Lehmann's and Ritz's bounds from two functions for a hindered plane rotor

(a) A plane rotor has H = −d²/dθ² + V with V = −(1/2) cos θ − (1/10) cos 3θ, on 2π-periodic functions and in units of its rotational constant. E₀ < E₁ < … are its levels among states even in θ. Enclose E₀ and E₁ with 2 × 2 matrices.
(b) As in (a), with V = −(1/2) cos θ − (1/5) cos 3θ.
(c) As in (a), with V = −(1/2) cos θ − (1/2) cos 3θ.

Bounds, including those on roots, are rounded outwards (lower ones down, upper ones up). Percentage gaps come from the rounded numbers as printed.

(a) With c = cos θ ∈ [−1, 1], V = −2c³/5 − c/5.

Without V, level n is n². Since
  V + 3/5 = −2c³/5 − c/5 + 3/5 = (1 − c)[(2/5)(c + 1/2)² + 1/2] ≥ 0
min–max gives E₂ ≥ 4 − 3/5 = 17/5.

Put K = H − 17/5, and take χ₁ = 1 and χ₂ = c. Then Kχ₁ = −2c³/5 − c/5 − 17/5 and Kχ₂ = −2c⁴/5 − c²/5 − 12c/5. Averaging over the normalized measure, ⟨cⁿ⁺²⟩/⟨cⁿ⟩ = (n + 1)/(n + 2) and odd moments vanish, so ⟨c²⟩ = 1/2, ⟨c⁴⟩ = 3/8, ⟨c⁶⟩ = 5/16 and ⟨c⁸⟩ = 35/128. Then
  A₁₁ = (χ₁, Kχ₁) = ⟨−2c³/5 − c/5 − 17/5⟩ = −17/5
  A₁₂ = (χ₁, Kχ₂) = ⟨−2c⁴/5 − c²/5 − 12c/5⟩ = −3/20 − 1/10 = −1/4
  A₂₂ = (χ₂, Kχ₂) = ⟨−2c⁵/5 − c³/5 − 12c²/5⟩ = −6/5
  B₁₁ = (Kχ₁, Kχ₁) = ⟨4c⁶/25 + 4c⁴/25 + 68c³/25 + c²/25 + 34c/25 + 289/25⟩ = 1/20 + 3/50 + 1/50 + 289/25 = 1169/100
  B₁₂ = (Kχ₁, Kχ₂) = ⟨4c⁷/25 + 4c⁵/25 + 58c⁴/25 + c³/25 + 29c²/25 + 204c/25⟩ = 87/100 + 29/50 = 29/20
  B₂₂ = (Kχ₂, Kχ₂) = ⟨4c⁸/25 + 4c⁶/25 + 48c⁵/25 + c⁴/25 + 24c³/25 + 144c²/25⟩ = 7/160 + 1/20 + 3/200 + 72/25 = 2391/800
and the overlaps are S = [[1, 0], [0, 1/2]]. A is negative definite, with determinant 1607/400.

Write E = 17/5 − s. Ritz's det(A + sS) = 0 is 200s² − 1160s + 1607 = 0, with roots of at least 3.5123 and 2.2876. Lehmann's det(B + sA) = 0 is 321400s² − 1877180s + 2626879 = 0, with roots of at most 3.5162 and 2.3245. The latter is Ritz's method for 1/K on the vectors Kχ, and gives lower bounds on E₀ and E₁, since K has no third negative level.

So −0.1162 ≤ E₀ ≤ −0.1123 and 1.0755 ≤ E₁ ≤ 1.1124, gaps of 0.33% and 3.1% of the numerical spacing. The uncertified numerical values are −0.11501 and 1.08425.

(b) With c = cos θ ∈ [−1, 1], V = c/10 − 4c³/5.

Without V, level n is n². Since
  V + 7/10 = −4c³/5 + c/10 + 7/10 = (1 − c)[(4/5)(c + 1/2)² + 1/2] ≥ 0
min–max gives E₂ ≥ 4 − 7/10 = 33/10.

Put K = H − 33/10, and take χ₁ = 1 and χ₂ = c. Then Kχ₁ = −4c³/5 + c/10 − 33/10 and Kχ₂ = −4c⁴/5 + c²/10 − 23c/10. Averaging over the normalized measure, ⟨cⁿ⁺²⟩/⟨cⁿ⟩ = (n + 1)/(n + 2) and odd moments vanish, so ⟨c²⟩ = 1/2, ⟨c⁴⟩ = 3/8, ⟨c⁶⟩ = 5/16 and ⟨c⁸⟩ = 35/128. Then
  A₁₁ = (χ₁, Kχ₁) = ⟨−4c³/5 + c/10 − 33/10⟩ = −33/10
  A₁₂ = (χ₁, Kχ₂) = ⟨−4c⁴/5 + c²/10 − 23c/10⟩ = −3/10 + 1/20 = −1/4
  A₂₂ = (χ₂, Kχ₂) = ⟨−4c⁵/5 + c³/10 − 23c²/10⟩ = −23/20
  B₁₁ = (Kχ₁, Kχ₁) = ⟨16c⁶/25 − 4c⁴/25 + 132c³/25 + c²/100 − 33c/50 + 1089/100⟩ = 1/5 − 3/50 + 1/200 + 1089/100 = 2207/200
  B₁₂ = (Kχ₁, Kχ₂) = ⟨16c⁷/25 − 4c⁵/25 + 112c⁴/25 + c³/100 − 14c²/25 + 759c/100⟩ = 42/25 − 7/25 = 7/5
  B₂₂ = (Kχ₂, Kχ₂) = ⟨16c⁸/25 − 4c⁶/25 + 92c⁵/25 + c⁴/100 − 23c³/50 + 529c²/100⟩ = 7/40 − 1/20 + 3/800 + 529/200 = 2219/800
and the overlaps are S = [[1, 0], [0, 1/2]]. A is negative definite, with determinant 1493/400.

Write E = 33/10 − s. Ritz's det(A + sS) = 0 is 200s² − 1120s + 1493 = 0, with roots of at least 3.4123 and 2.1876. Lehmann's det(B + sA) = 0 is 597200s² − 3382980s + 4583733 = 0, with roots of at most 3.4214 and 2.2434.

So −0.1214 ≤ E₀ ≤ −0.1123 and 1.0566 ≤ E₁ ≤ 1.1124, gaps of 0.76% and 4.7% of the numerical spacing. The uncertified numerical values are −0.11743 and 1.07384.

(c) With c = cos θ ∈ [−1, 1], V = c − 2c³.

Without V, level n is n². Since
  V + 1 = −2c³ + c + 1 = (1 − c)[2(c + 1/2)² + 1/2] ≥ 0
min–max gives E₂ ≥ 4 − 1 = 3.

Put K = H − 3, and take χ₁ = 1 and χ₂ = c. Then Kχ₁ = −2c³ + c − 3 and Kχ₂ = −2c⁴ + c² − 2c. Averaging over the normalized measure, ⟨cⁿ⁺²⟩/⟨cⁿ⟩ = (n + 1)/(n + 2) and odd moments vanish, so ⟨c²⟩ = 1/2, ⟨c⁴⟩ = 3/8, ⟨c⁶⟩ = 5/16 and ⟨c⁸⟩ = 35/128. Then
  A₁₁ = (χ₁, Kχ₁) = ⟨−2c³ + c − 3⟩ = −3
  A₁₂ = (χ₁, Kχ₂) = ⟨−2c⁴ + c² − 2c⟩ = −3/4 + 1/2 = −1/4
  A₂₂ = (χ₂, Kχ₂) = ⟨−2c⁵ + c³ − 2c²⟩ = −1
  B₁₁ = (Kχ₁, Kχ₁) = ⟨4c⁶ − 4c⁴ + 12c³ + c² − 6c + 9⟩ = 5/4 − 3/2 + 1/2 + 9 = 37/4
  B₁₂ = (Kχ₁, Kχ₂) = ⟨4c⁷ − 4c⁵ + 10c⁴ + c³ − 5c² + 6c⟩ = 15/4 − 5/2 = 5/4
  B₂₂ = (Kχ₂, Kχ₂) = ⟨4c⁸ − 4c⁶ + 8c⁵ + c⁴ − 4c³ + 4c²⟩ = 35/32 − 5/4 + 3/8 + 2 = 71/32
and the overlaps are S = [[1, 0], [0, 1/2]]. A is negative definite, with determinant 47/16.

Write E = 3 − s. Ritz's det(A + sS) = 0 is 8s² − 40s + 47 = 0, with roots of at least 3.112 and 1.887. Lehmann's det(B + sA) = 0 is 376s² − 1956s + 2427 = 0, with roots of at most 3.159 and 2.044.

So −0.159 ≤ E₀ ≤ −0.112 and 0.956 ≤ E₁ ≤ 1.113, gaps of 4.0% and 13% of the numerical spacing. The uncertified numerical values are −0.1317 and 1.0319.